Two electrons in an elliptic quantum dot

Two electrons in a trap with frequencies 1 and 1.2 have the relative Hamiltonian H = p² + ¼[x² + 1.44y²] + λ/r on ℝ², in oscillator units, with λ = 2. E₁ ≤ E₂ ≤ … are its singlet levels that are even in x and even in y.

Bounds, including ρ, are rounded outwards (lower ones down, upper ones up). Gaps come from the printed numbers.

At λ = 0, the levels (i + ½) + 1.2(j + ½), with i even and j even, begin with 1.1 at (0, 0), 3.1 at (2, 0), 3.5 at (0, 2), 5.1 at (4, 0) and 5.5 at (2, 2). The tangent 2/r ≥ 3/1.76 − r²/1.76³ takes 0.7337 off each squared trap frequency, leaving modes 0.5160 and 0.8404. So E₁ ≥ 2.382 from 1.7045 + 0.5 × 0.5160 + 0.5 × 0.8404 and E₂ ≥ 3.414 from 1.7045 + 2.5 × 0.5160 + 0.5 × 0.8404.

Trial functions are rᵏ cos lθ exp(−0.275r²), with θ the angle from the x axis and |l| ≤ k ≤ D, where the two lowest powers of l = 0 enter only as 1 + λr to keep ⟨H²⟩ finite. H sends rᵏ to (l² − k²)rᵏ⁻² + λrᵏ⁻¹ + (1.1k + 1.1)rᵏ + (0.0575 − 0.11 cos²θ)rᵏ⁺², and between l = 0, 2 and 4, cos²θ has diagonal 1/2, 1/2, 1/2 and couplings √(1/8) and 1/4.

Levels rise with λ, and if Eₙ₊₁ ≥ ρ, a state with mean η < ρ and variance σ² proves Eₙ ≥ η − σ²/(ρ − η). So start from E₅ ≥ 5.5, and raise λ while the Ritz value of E₄ (D = 28) stays under that.
λ | Ritz values just below η | η − σ²/(ρ − η) | from here on
0.6 | 1.78, 3.48, 3.96 | 5.4201 − (2.7×10⁻²⁶)/(5.5 − 5.4201) | E₄ ≥ 5.42

At λ = 2, take ρ = 5.42. On the lowest three Ritz vectors, each negative eigenvalue μ of H − ρ against (H − ρ)² gives one of Lehmann's lower bounds ρ + 1/μ, from E₃ down. E₁'s gap is relative to its Coulomb shift 1.81.
D | functions | E₃ | E₂ | E₁ | σ² for E₁ | gap | time
4 | 8 | [4.932, 4.951] | [4.1991, 4.2028] | [2.911638, 2.911662] | 5.8×10⁻⁵ | 0.0013% | 10 ms
6 | 15 | [4.94866, 4.94881] | [4.201771, 4.201800] | [2.911651379, 2.911651480] | 2.5×10⁻⁷ | 5.6×10⁻⁶% | 10 ms
For E₁ alone, ρ = 3.414 would have served too. E₁'s trial state has weights 0.9825, 0.0175 in l = 0, 2, and under 0.0001 in each other l.